Where the heavier nuclei go in HeH₅⁶⁺ as a piece of the face-centred cubic lattice

Sites 1–6 are fixed at (0,0,0), (1,1,0), (1,2,1), (2,0,0), (2,1,1) and (3,2,1), in units of 1.1/√2. Arrangement I has He on 1; II has He on 2; III has He on 3. The other sites hold protons. An electron in ℝ³ has H = −½Δ − Σ Zᵢ/rᵢ in atomic units, Zᵢ being the 6 charges and rᵢ its distances to them. How do I, II and III rank by the ground energy E, and by E + U with the nuclear repulsion U?

Bounds are rounded outwards (lower ones down, upper ones up). Differences and the percentage come from the printed bounds.

First, each one's point group, its repulsion, and the upper bound from an atomic orbital exp(−Zᵢrᵢ) on the best site:
I (C₁): U = 8/1.1 + 3/√2.42 + 7/√3.63 + 2/√8.47 is in [13.5624, 13.5625]. Site 1 feels the potential 1/1.1 + 1/1.56 + 2/1.91 + 1/2.91 ≈ 2.94, and gives E ≤ −4.90.
II (C₁): U = 11/1.1 + 2/√2.42 + 6/√3.63 + 1/√8.47 is in [14.7784, 14.7785]. Site 2 feels the potential 4/1.1 + 1/1.91 ≈ 4.16, and gives E ≤ −6.01.
III (C₁): U = 9/1.1 + 3/√2.42 + 7/√3.63 + 1/√8.47 is in [14.1279, 14.1280]. Site 3 feels the potential 2/1.1 + 1/1.56 + 2/1.91 ≈ 3.51, and gives E ≤ −5.43.

By Lieb's monotonicity theorem, E can't fall if none of the 15 distances shrinks. No matching of equal nuclei does that for any two of I, II and III.

Write E = −k²/2. Relative to −½Δ + k²/2, each k/rᵢ has the eigenvalue 1/n on the nth shell of Sturmians (hydrogen orbitals with exponent k) about its site. Raising these to 1/(N+1) past shell N can only strengthen the attraction, and dropping them only weaken it, so finite matrices enclose E (Birman–Schwinger). The table has these enclosures, and how many of the 3 pairs they order.
N | I | II | III | by E | by E+U | time
2 | [−6.87, −3.92] | [−7.17, −4.50] | [−7.00, −4.22] | 0 | 0 | 0.1 s
4 | [−5.66, −5.30] | [−6.36, −6.00] | [−6.01, −5.66] | 1 | 1 | 0.2 s
6 | [−5.562, −5.474] | [−6.287, −6.196] | [−5.934, −5.846] | 3 | 3 | 0.5 s
8 | [−5.543, −5.504] | [−6.270, −6.228] | [−5.916, −5.875] | 3 | 3 | 2.7 s

With the best bounds above, the differences in E are III − II in [0.312, 0.395] and I − III in [0.332, 0.412]. So II < III < I. The widest enclosure is 6.1% of the least difference between II and I, 0.685. The differences in E + U are III − I in [0.153, 0.234] and II − III in [0.255, 0.339]. So I < III < II.